A moment bootstrap for the Hubbard model on the triangular lattice at n = 1/3

Spin-½ electrons move on an infinite two-dimensional lattice. The bond vectors, in the lattice basis, are (1,0), (0,1), (1,1). Each site has six bonds.

  H = −Σ_bonds t T_ij + Σ_sites U d_i,

with T_ij = Σ_σ (c†_iσ c_jσ + h.c.), n_i = n_i↑ + n_i↓ and d_i = n_i↑ n_i↓. Here t = 1 and U = 8. There are n = 1/3 electrons per site, and e is the ground-state energy per site. Which families of operators raise the lower bound on e most?

Bounds on e are rounded outwards (lower ones down, upper ones up), and a tiny safety margin can shift even round values. Gaps and percentages come from the rounded bounds.

For any operators O_a, the matrix ⟨O_a† O_b⟩ is positive semidefinite. The expectation values (moments) of a ground state averaged over the symmetries of H obey this. So the least energy of all symmetric moments that do, and that have the given density, is a lower bound, which a sum of squares certifies. Sites are named by position, so 10 is the site at (1,0). The equation of motion
  [c↑(11), H] = −[c↑(00) + c↑(01) + c↑(10) + c↑(12) + c↑(21) + c↑(22)] + 8 n↓(11) c↑(11)
suggests which O to try.

Positive density matrices on single bonds, kept throughout, give e ≥ −2.0001. At that optimum the amplitudes g = ⟨c†_i↑ c_j↑⟩ around a site have Σg² = 6 × 0.167² ≈ 0.167, above Pauli's limit ⟨n↑⟩(1 − ⟨n↑⟩) = 0.167 × 0.833 ≈ 0.139. Operators are taken from windows: those of radius 0 to 2, counted in bonds, around the sites 00 01 hold 2, 10 and 24 sites. Taking as O every c_i and c†_i in the largest window gives −1.5241. That optimum has Σg² = 6 × 0.127² ≈ 0.097. The site is empty, spin up, spin down or doubly occupied with probabilities 0.667, 0.1665, 0.1665 and 0, for which Cauchy–Schwarz allows 0.1665(√0.667 + √0)² ≈ 0.111. Adding b_iσ = (2n_i,−σ − 1)c_iσ gives −1.4367. With windows of radius 0, 1 and 2 this bound is −2.0001, −1.5288 and −1.4367.

Upper bounds come from trial states. Uncorrelated sites, filled at random so as to minimize just the on-site terms, have energy 0. A Hartree–Fock state with no appreciable local spins and about equal densities on all sites gives e ≤ −1.2306. Separate strips holding 5/6 of the bonds, in matrix-product states of bond dimension 50, give e ≤ −1.1681. A gap is the distance from a lower bound to −1.2306, relative to the energy 1.2306 gained over the uncorrelated sites.

Each round now tries every remaining family and keeps the best. One-site operators fill the window of radius 2, and the others that of radius 1, which has 19 bonds. Here a pair i, j is a bond; ñ_i = n_i − 1; S is the spin. Adjoints and all spin components are included. The 4-site ρ is the density matrix of the sites 00 01 10 11. A ground state also has ⟨[H, O]⟩ = 0, which is tried for number-conserving O of low degree whose equation needs no new moments. Each entry is the rise of the rounded lower bound, in percent of the distance 0.2061 from −1.4367 to the upper bound, and 0 stands for anything under 0.05.
family | new moments at first | round 1 | round 2 | round 3 | round 4 | round 5 | round 6
{n_i, n_i², S_i, c†_i c_j} | 139 | 0.1 | 0 | 0.1 | 0 | 0 | 0
{c_i c_i, c_i c_j} | 55 | 0 | 0 | 0 | 0 | 0 | 0
ñ_i c_j | 105 | 9.0 | 1.5 | kept | kept | kept | kept
S_i c_j | 142 | 14.1 | kept | kept | kept | kept | kept
c†_i c_j c_j | 106 | 1.0 | 0.5 | 0.3 | 0.2 | kept | kept
ñ_i ñ_j | 17 | 0 | 0 | 0 | 0 | 0 | 0
{c†_i b_j, b†_i b_j} | 356 | 1.0 | 0 | 0 | 0 | 0 | 0
S_i b_j | 142 | 11.2 | 1.4 | 0.7 | kept | kept | kept
4-site ρ | 261 | 0.5 | 0.6 | 0.2 | 0.1 | 0.1 | kept
⟨[H, O]⟩ = 0 | 0 | no equations | no equations | no equations | no equations | 0.1 | 0.1
Most of what S_i b_j offered in round 1 is also supplied by S_i c_j. Most of what ñ_i c_j offered in round 1 is also supplied by S_i c_j.

In the ladder each row adds to those above it. The last columns are some uncertified means at one optimum. Sums and limits use their unrounded values.
added | moments | largest matrix | seconds for this solve alone | lower bound | gap | d_i | T_ij | S_i·S_j | Σg² | its Cauchy–Schwarz limit
bonds only | 10 | 4 | <0.1 | −2.0001 | 63% | 0.000 | 0.667 | 0.000 | 0.167 | 0.111
c_i | 20 | 24 | <0.1 | −1.5241 | 24% | 0.000 | 0.508 | −0.013 | 0.097 | 0.111
b_i | 40 | 48 | <0.1 | −1.4367 | 17% | 0.003 | 0.486 | −0.072 | 0.089 | 0.124
S_i c_j | 182 | 86 | 0.5 | −1.4076 | 14% | 0.007 | 0.489 | −0.027 | 0.090 | 0.131
ñ_i c_j | 348 | 124 | 1 | −1.4046 | 14% | 0.008 | 0.489 | −0.026 | 0.090 | 0.131
S_i b_j | 671 | 162 | 4 | −1.4032 | 14% | 0.008 | 0.489 | −0.026 | 0.090 | 0.132
c†_i c_j c_j | 962 | 200 | 6 | −1.4028 | 14% | 0.008 | 0.489 | −0.025 | 0.090 | 0.132
4-site ρ | 1138 | 200 | 7 | −1.4025 | 14% | 0.008 | 0.489 | −0.025 | 0.090 | 0.132
⟨[H, O]⟩ = 0 | 1138 | 200 | 10 | −1.4023 | 14% | 0.008 | 0.489 | −0.025 | 0.090 | 0.132
all the others at once | 1981 | 220 | 19 | −1.4020 | 14% | 0.008 | 0.490 | −0.025 | 0.090 | 0.132

From the bound −1.4023 after round 6, leaving out c_i costs 0.0950; b_i costs 0.0109; S_i c_j costs 0.0055; ñ_i c_j costs 0.0014; S_i b_j costs 0.0008; c†_i c_j c_j costs 0.0007; 4-site ρ costs 0.0002; ⟨[H, O]⟩ = 0 costs 0.0002.

The gap 0.1714 of the best bound splits among the terms of H by the difference of their uncertified means:
term | coefficient per site | mean in the bound | in the best trial state | part of the gap
d_i | 8 | 0.0083 | 0.0277 | 0.155
T_ij | −3 | 0.4895 | 0.4842 | 0.016

Result: −1.4020 ≤ e ≤ −1.2306, a gap of 14%.